Mean-field theory and entanglement in a compass model in a field on a square

Each site has a spin ½ with Pauli matrices X, Y, Z, and a string is a product of these. Is the lowest energy of a product of single-site states also a lower bound on the lowest eigenvalue E₀?
  (a) H = −2X₁X₂ − 2Z₁Z₄ − 2Z₂Z₃ − 2X₃X₄ − Z₁ − Z₂ − Z₃ − Z₄
  (b) H = 4Z₁Z₂ + 4X₁X₄ + 4X₂X₃ + 2Z₃Z₄ − Y₁ − Y₂ − Y₃ − Y₄

Bounds are rounded outwards (lower ones down, upper ones up). Percentages come from the rounded numbers as printed.

(a) Such a product, with Bloch vectors (xᵢ, yᵢ, zᵢ), has the energy E = −2x₁x₂ − 2z₁z₄ − 2z₂z₃ − 2x₃x₄ − z₁ − z₂ − z₃ − z₄. Each vector has length at most 1, so with one Lagrange multiplier for each site,
  L = 3(x₁² + z₁²) + 3(x₂² + z₂²) + 3(x₃² + z₃²) + 3(x₄² + z₄²) ≤ 12,
and completing the squares gives
  2E + L + 4 = (1/3)(3x₁ − 2x₂)² + (5/3)x₂² + (1/3)(3x₃ − 2x₄)² + (5/3)x₄² + (1/3)(3z₁ − 2z₄ − 1)² + (5/3)(z₄ − 1)² + (1/3)(3z₂ − 2z₃ − 1)² + (5/3)(z₃ − 1)².
So every product of single-site states, and every mixture of them, has E ≥ −(12 + 4)/2 = −8.

Now allow entanglement, and take these blocks side by side (unnormalized, with Z = 1 on ↑):
  6|↑↑⟩ + |↓↓⟩ on sites 1 and 2, with ⟨Z₁⟩ = ⟨Z₂⟩ = 35/37, ⟨X₁X₂⟩ = 12/37
  6|↑↑⟩ + |↓↓⟩ on sites 3 and 4, with ⟨Z₃⟩ = ⟨Z₄⟩ = 35/37, ⟨X₃X₄⟩ = 12/37
A term's mean is the product of its parts' means in the blocks. This gives ⟨H⟩ = −2·(12/37) − 2·(35/37)·(35/37) − 2·(35/37)·(35/37) − 2·(12/37) − 35/37 − 35/37 − 35/37 − 35/37 ≤ −8.6603. That is 8.3% deeper than the bound on products. So mean-field theory gives no lower bound, and every ground state is entangled.

On any set of mutually anticommuting strings P, Σ⟨P⟩² ≤ 1, because the operator Σ⟨P⟩P has the mean Σ⟨P⟩² and squares to that same number. These inequalities can be added with weights. The weighted sets
  1 × {X₁X₂, Z₁}
  1 × {X₁X₂, Z₂}
  2 × {X₁X₂, Z₂Z₃}
  1 × {X₃X₄, Z₃}
  1 × {X₃X₄, Z₄}
  2 × {Z₁Z₄, X₃X₄}
add up to 4⟨X₁X₂⟩² + 2⟨Z₁Z₄⟩² + 2⟨Z₂Z₃⟩² + 4⟨X₃X₄⟩² + ⟨Z₁⟩² + ⟨Z₂⟩² + ⟨Z₃⟩² + ⟨Z₄⟩² ≤ 8. By Cauchy–Schwarz, with each squared coupling divided by its coefficient in that sum,
  ⟨H⟩² ≤ 8·(4/4 + 4/2 + 4/2 + 4/4 + 1 + 1 + 1 + 1) = 80,
so all states have ⟨H⟩ ≥ −4√5 ≥ −8.9443.

Hence −8.9443 ≤ E₀ ≤ −8.6603, a gap of 3.3% of the trial energy's depth below the spectrum's mean (at 0). Numerically (uncertified) E₀ ≈ −8.6803, so the lower bound has 93% of the slack.

(b) Here E = 4z₁z₂ + 4x₁x₄ + 4x₂x₃ + 2z₃z₄ − y₁ − y₂ − y₃ − y₄. With
  L = 4(x₁² + y₁² + z₁²) + 4(x₂² + y₂² + z₂²) + 4(x₃² + y₃² + z₃²) + 4(x₄² + y₄² + z₄²) ≤ 16,
we have
  2E + L + 1 = 4(x₁ + x₄)² + 4(x₂ + x₃)² + 4(z₁ + z₂)² + (2z₃ + z₄)² + 3z₄² + (1/4)(4y₁ − 1)² + (1/4)(4y₂ − 1)² + (1/4)(4y₃ − 1)² + (1/4)(4y₄ − 1)².
So every product of single-site states has E ≥ −(16 + 1)/2 = −17/2 = −8.5.

Now allow entanglement, and start from the state with Y₁ = Y₂ = Y₃ = Y₄ = 1. With c = cos θ and s = sin θ, U = exp(iθG/2) has U†PU = cP + i·sPG if P anticommutes with G. Apply U in turn for
  G = X₁Z₄, c₁ = 3/5, s₁ = −4/5
  G = X₂Z₃, c₂ = 3/5, s₂ = −4/5
  G = X₁Z₂, c₃ = 15/17, s₃ = 8/17
  G = Z₃X₄, c₄ = 4/5, s₄ = 3/5
Only products of the fixed strings have nonzero means in the starting state, so ⟨Z₁Z₂⟩ = −c₁s₃ = −24/85, ⟨X₁X₄⟩ = s₁ = −4/5, ⟨X₂X₃⟩ = s₂c₃c₄ + s₁s₃s₄ = −336/425, ⟨Z₃Z₄⟩ = −c₁s₄ = −9/25, ⟨Y₁⟩ = c₁c₃ = 9/17, ⟨Y₂⟩ = c₂c₃ = 9/17, ⟨Y₃⟩ = c₂c₄ = 12/25, ⟨Y₄⟩ = c₁c₄ = 12/25. This gives ⟨H⟩ = 4·(−24/85) + 4·(−4/5) + 4·(−336/425) + 2·(−9/25) − 9/17 − 9/17 − 12/25 − 12/25 = −4348/425 ≤ −10.2305. That is 20% deeper than the bound on products, so the ground state is entangled.

The weighted sets
  3 × {Z₁Z₂, X₂X₃, Y₂}
  3 × {Z₁Z₂, X₁X₄, Y₁}
  2 × {X₂X₃, Z₃Z₄, Y₃}
  2 × {X₁X₄, Z₃Z₄, Y₄}
add up to 6⟨Z₁Z₂⟩² + 5⟨X₁X₄⟩² + 5⟨X₂X₃⟩² + 4⟨Z₃Z₄⟩² + 3⟨Y₁⟩² + 3⟨Y₂⟩² + 2⟨Y₃⟩² + 2⟨Y₄⟩² ≤ 10. By Cauchy–Schwarz,
  ⟨H⟩² ≤ 10·(16/6 + 16/5 + 16/5 + 4/4 + 1/3 + 1/3 + 1/2 + 1/2) = 352/3,
so all states have ⟨H⟩ ≥ −4√66/3 ≥ −10.8321.

Hence −10.8321 ≤ E₀ ≤ −10.2305, a gap of 5.9% of the trial energy's depth below the spectrum's mean (at 0). Numerically E₀ ≈ −10.7967, so the upper bound has 94% of the slack.